A strict-correlation bound on the ground state of three electrons hopping on 10 sites of a face-centred cubic lattice

A finite lattice model has three spin-polarized electrons, at most one per site. With coordinates in units of 1/√2, the sites are A (0,1,0), B (2,1,0), C (3,2,0), D (2,0,1), E (1,1,1), F (3,1,1), G (1,0,2), H (0,1,2), J (2,1,2), K (4,1,2). The Coulomb pair energy 120/r is rounded to w = 120, 85, 69, 60, 54, 49, 45, 42, 38 at squared distances r² = 1, 2, 3, 4, 5, 6, 7, 8, 10. A trap 12r² around E gives the rounded site energies v = A 12, B 12, C 36, D 12, E 0, F 24, G 12, H 12, J 12, K 60. With n_i counting the particles on site i, the Hamiltonian is Ĥ = T + Σ v_i n_i + W, where W is the total repulsion and T hops with amplitude −t = −30 along the bonds AE, BC, BD, BE, BF, CF, DE, DF, DG, DJ, EG, EH, EJ, FJ, FK, GH, GJ. E₀ is its lowest eigenvalue.

Bounds are rounded outwards (lower ones down, upper ones up). Gaps come from the printed numbers.

The pair energies are
   B   C   D   E   F   G   H   J   K
A 85  54  69 120  54  69  85  60  38
B    120 120 120 120  69  60  85  60
C         69  69 120  49  45  69  69
D            120 120 120  69 120  69
E                 85 120 120 120  54
F                     69  54 120 120
G                        120 120  54
H                             85  42
J                                 85

Upper bounds. Without hopping, the best configuration (list of occupied sites) is ACG, with repulsion 54 + 69 + 49 = 172 and site energy 60, so E₀ ≤ 232. A trial vector from diagonalizing 120 states gives E₀ ≤ 80.17, with ⟨n⟩ = A 0.90, B 0.18, C 0.30, D 0.17, E 0.21, F 0.37, G 0.41, H 0.21, J 0.17, K 0.08. Gaps are relative to the 151.83 that hopping gains.

Lower bounds. For any potential u, Ĥ = (T + Σ (v_i + u_i) n_i) + (W − Σ u_i n_i). The first part describes free fermions, and is at least the sum of its lowest filled levels, which are rounded down here. The second is classical, and is at least its minimum over the 120 configurations.
1. Take u = 0. The filled levels sum to −112.85 − 38.57 − 6.69 = −158.11. The classical minimum is 156, at CHK. So E₀ ≥ −2.11 (gap 54%).
2. Take u = −v, which leaves bare hopping. The filled levels sum to −124.13 − 58.12 − 19.92 = −202.17. The classical minimum is 172 + 60 = 232, at ACG. So E₀ ≥ 29.83 (gap 33%).
3. Take the mean field of the trial occupations, Σ_{j≠i} w_ij ⟨n_j⟩, rounded and shifted: u = (0, 115, 40, 116, 153, 66, 62, 77, 106, 31). The filled levels sum to −16.07 + 9.97 + 34.83 = 28.73. The classical minimum is 230 − 298 = −68, at BHJ. So E₀ ≥ −39.27 (gap 79%).
4. Maximize over u, which is Kohn–Sham theory with the strictly correlated functional, and round: u = (44, 67.5, 20.5, 68.5, 116.5, 47, 51, 44, 68.5, 0). The filled levels sum to −44.23 + 9.52 + 47.43 = 12.72. The classical minimum is 230 − 180 = 50, at ABJ (tied with ACJ, AFG, BEK, BHJ, CDH and CEG). So E₀ ≥ 62.72 (gap 11%).

Before u is rounded, mixtures of the free ground states and of the classical minima share one density, A 0.55, B 0.26, C 0.37, D 0.21, E 0.22, F 0.37, G 0.37, H 0.23, J 0.21, K 0.21 (uncertified). The determinant of the filled levels is itself a trial state, with energy at most 93.7. The gap of 17.45 has two sources: the trial vector lies 3.18 above step 4's sum of levels and 14.27 above its classical minimum. Eight of the vector's likeliest configurations are
configuration | repulsion W | Σu | W − Σu above its minimum | probability
AFG | 54 + 69 + 69 = 192 | 142 | 0 | 0.135
ACG | 54 + 69 + 49 = 172 | 115.5 | 6.5 | 0.094
AFH | 54 + 85 + 54 = 193 | 135 | 8 | 0.068
ABG | 85 + 69 + 69 = 223 | 162.5 | 10.5 | 0.067
ACJ | 54 + 60 + 69 = 183 | 133 | 0 | 0.050
AEF | 120 + 54 + 85 = 259 | 207.5 | 1.5 | 0.047
ACD | 54 + 69 + 69 = 192 | 133 | 9 | 0.046
AFJ | 54 + 60 + 120 = 234 | 159.5 | 24.5 | 0.040

Changing the hopping, with u optimized anew and each gap relative to that hopping's gain:
t | E₀ ≥, with u = 0 | E₀ ≥, best u | E₀ ≤ | gap
2 | 172.7 | 228.60 | 230.17 | 86%
8 | 140.0 | 198.73 | 207.88 | 38%
20 | 63.6 | 126.56 | 141.22 | 16%
30 | −2.2 | 62.72 | 80.17 | 11%
80 | −335.8 | −267.19 | −241.96 | 5.3%
200 | −1142.3 | −1070.32 | −1042.25 | 2.2%